Energy bounds for the spin-½ Heisenberg chain with bonds from the substitution A → AB, B → BBBA

An infinite chain has spins Sₙ of length ½ (ħ = 1). A bond of type A adds 0.75 Sₙ·Sₙ₊₁ to H, and one of type B adds Sₙ·Sₙ₊₁. The letters are those of the infinite word that A → AB, B → BBBA generates. Bound the ground-state energy per site, e.

Bounds are rounded outwards (lower ones down, upper ones up). Gaps come from the printed bounds.

The word begins ABBBBABBBABBBABBBAABBBBA. The letter counts transform by [[1, 1], [1, 3]], with leading eigenvalue 2 + √2, so A and B have frequencies (2 − √2)/2 and √2/2. Counting longer words in the substituted ones gives theirs likewise. Share each term equally among the windows of three spins that hold it. H is the sum of the windows' operators, so e is at least the mean of their lowest levels.

bonds | frequency | operator | lowest level
AA | (8 − 5√2)/14 | 0.375 S₁·S₂ + 0.375 S₂·S₃ | −0.375
AB | (3 − √2)/7 | 0.375 S₁·S₂ + 0.5 S₂·S₃ | −(7 + 2√13)/32 ≈ −0.4441
BA | (3 − √2)/7 | 0.5 S₁·S₂ + 0.375 S₂·S₃ | −(7 + 2√13)/32 ≈ −0.4441
BB | (−6 + 9√2)/14 | 0.5 S₁·S₂ + 0.5 S₂·S₃ | −0.5

So e ≥ −0.4664.

On five spins equal shares give −0.4494. Shares may depend on the word, if they still add up along the chain. These optimized and rounded ones do better:

bonds | frequency | operator | lowest level
AABA | (13 − 9√2)/14 | 0.1 S₁·S₂ + 0.3 S₂·S₃ + 0.45 S₃·S₄ + 0.15 S₄·S₅ | −0.4753
AABB | (−5 + 4√2)/14 | 0.1 S₁·S₂ + 0.25 S₂·S₃ + 0.3 S₃·S₄ + 0.15 S₄·S₅ | −0.3747
ABAB | (13 − 9√2)/14 | 0.15 S₁·S₂ + 0.35 S₂·S₃ + 0.25 S₃·S₄ + 0.1 S₄·S₅ | −0.3998
ABBB | (−1 + √2)/2 | 0.2 S₁·S₂ + 0.4 S₂·S₃ + 0.35 S₃·S₄ + 0.2 S₄·S₅ | −0.5386
BAAB | (8 − 5√2)/14 | 0.1 S₁·S₂ + 0.2 S₂·S₃ + 0.2 S₃·S₄ + 0.1 S₄·S₅ | −(2 + √13)/20 ≈ −0.2803
BABB | (−2 + 3√2)/14 | 0.1 S₁·S₂ + 0.15 S₂·S₃ + 0.3 S₃·S₄ + 0.15 S₄·S₅ | −0.3361
BBAA | (8 − 5√2)/14 | 0.1 S₁·S₂ + 0.25 S₂·S₃ + 0.25 S₃·S₄ + 0.1 S₄·S₅ | −0.3276
BBAB | (−15 + 12√2)/14 | 0.1 S₁·S₂ + 0.25 S₂·S₃ + 0.2 S₃·S₄ + 0.1 S₄·S₅ | −0.3061
BBBA | (−1 + √2)/2 | 0.2 S₁·S₂ + 0.4 S₂·S₃ + 0.45 S₃·S₄ + 0.2 S₄·S₅ | −0.5852
BBBB | (8 − 5√2)/14 | 0.2 S₁·S₂ + 0.3 S₂·S₃ + 0.3 S₃·S₄ + 0.2 S₄·S₅ | −0.4692

So e ≥ −0.4358.

From above, cut the chain into blocks in symmetrized ground states, so that cut bonds average to zero. For example, open blocks have ground energies −0.563 for A, −0.750 for B, −1.385 for AAB, −1.286 for ABA, −1.448 for ABB, −1.563 for BAB and −1.616 for BBB. Optimized cuts give e ≤ −0.358 for blocks of up to 2 spins, −0.386 for 4, −0.395 for 6, −0.401 for 8, −0.404 for 10, −0.405 for 12 and −0.408 for 14. With up to six, the main blocks are BBB (42% of the spins), ABBBB (32%) and BABBB (12%). After 5 substitutions A and B become blocks of 232 and 560 spins that tile the chain with the frequencies of A and B. On them, matrix-product states of bond dimension 16 have energies of at most −96.09 and −232.41, so the mean energy over the mean length gives e ≤ −0.41489.

In the optimized lower bounds below, each window may pass to the next any operator on their common spins, which can beat the shares printed above. A gap is the distance to −0.41489, as a fraction of |e| ≈ 0.41489.

spins | words | equal shares | gap | optimized | gap | time
3 | 4 | −0.4664 | 12% | −0.4664 | 12% | 0.1 s
4 | 7 | −0.501 | 21% | −0.465 | 12% | 0.3 s
5 | 10 | −0.4494 | 8.3% | −0.435 | 4.8% | 0.6 s
6 | 13 | −0.464 | 12% | −0.435 | 4.8% | 1 s
7 | 17 | −0.441 | 6.3% | −0.426 | 2.7% | 3 s
8 | 20 | −0.449 | 8.2% | −0.4249 | 2.4% | 19 s

Hence −0.4249 ≤ e ≤ −0.41489. The lower bound comes from the optimized windows of eight spins in this table, by a separate certificate that is not printed.